Building the Kantorovich potential of six electrons on 9 sites of a triangular lattice

A finite lattice model has six electrons, at most two per site. Along two unit vectors at 60°, the sites are A (2,0), B (3,0), C (1,1), D (2,1), E (3,1), F (0,2), G (1,2), H (2,2), J (1,3):

    A B
   C D E
  F G H
     J

The Coulomb pair energy 36/r is rounded to w = 36, 21, 18, 14 at squared distances r² = 1, 3, 4, 7. A pair on one site has w = 70. The mean occupations are ρ = A 0.45, B 0.35, C 0.8, D 1.4, E 0.5, F 0.3, G 1.1, H 0.8, J 0.3. A plan is a mixture of configurations (lists of occupied sites) with these means, and V is the least mean repulsion of any plan. No quantum state with these occupations has less.

The pair energies are
   A  B  C  D  E  F  G  H  J
A 70 36 36 36 21 18 21 18 14
B    70 21 36 36 14 18 21 14
C       70 36 18 36 36 21 18
D          70 36 21 36 36 21
E             70 14 21 36 18
F                70 36 18 21
G                   70 36 36
H                      70 36
J                         70

Given any potential u on the sites, call a configuration's repulsion minus its sum of u its net energy. If c is the lowest of the 1554 net energies, averaging gives V ≥ c + Σ u_i ρ_i. Start from the Hartree potential Σ_j w_ij ρ_j, rounded: u = A 181, B 171, C 212, D 255, E 183, F 160, G 233, H 212, J 160. The lowest is ACDEGH, with c = 444 − 181 − 212 − 255 − 183 − 233 − 212 = −832, so V ≥ −832 + 1281.3 = 449.3.

If every lowest configuration has at most k electrons in a set S, but ρ(S) > k, raising u on S by δ gains δ(ρ(S) − k), until a fuller configuration ties. Each step scans many sets for an S with a large gain. It lists the configurations that are lowest, then one that ties with them soonest and its present net energy. A site written twice counts double, and is raised by 2δ.
1. S = FGJ has ρ = 1.7 but gets 1 from ACDEGH. BCDGGH has 2 there, at 493 − 171 − 212 − 255 − 233 − 233 − 212 = −823, so δ = 9. Now u = (181, 171, 212, 255, 183, 169, 242, 212, 169), c = −841, V ≥ 455.6.
2. S = FHJ has ρ = 1.4 but gets 1 from ACDEGH, BCDGGH, CDDEGJ. ADDFGH has 2 there, at 475 − 181 − 255 − 255 − 169 − 242 − 212 = −839, so δ = 2. Now u = (181, 171, 212, 255, 183, 171, 242, 214, 171), c = −843, V ≥ 456.4.
3. S = BDEH has ρ = 3.05 but gets 3 from ACDEGH, ADDFGH, BCDFGH, BCDGGH, BCDGHJ, CDDEGJ. BCDDGH has 4 there, at 511 − 171 − 212 − 255 − 255 − 242 − 214 = −838, so δ = 5. Now u = (181, 176, 212, 260, 188, 171, 242, 219, 171), c = −858, V ≥ 456.65.
4. S = BDEEFGHHJ has ρ = 6.05 but gets 6 from ACDEGH, ADDFGH, BCDDGH, BCDFGH, BCDGGH, BCDGHJ, CDDEGJ. ADEFGH has 7 there, at 404 − 181 − 260 − 188 − 171 − 242 − 219 = −857, so δ = 1. Now u = (181, 177, 212, 261, 190, 172, 243, 221, 172), c = −864, V ≥ 456.7.

The lowest configurations can now be mixed into ρ, and such a plan attains the bound:
probability | configuration | repulsion | sum of u
0.3 | ACDEGH | 444 | 1308
0.2 | CDDEGJ | 475 | 1339
0.15 | ADDFGH | 475 | 1339
0.1 | BCDFGH | 422 | 1286
0.1 | BCDGGH | 493 | 1357
0.1 | BCDGHJ | 422 | 1286
0.05 | BDDFGH | 471 | 1335
Hence V = 0.3·444 + 0.2·475 + 0.15·475 + 0.1·422 + 0.1·493 + 0.1·422 + 0.05·471 = 456.7, which is 183.52 below the mean field, ½Σ_ij w_ij ρ_i ρ_j ≈ 640.22. Relative to that 183.52, the gap was 4.0% initially, 0.60% after step 1, 0.16% after step 2 and 0.027% after step 3.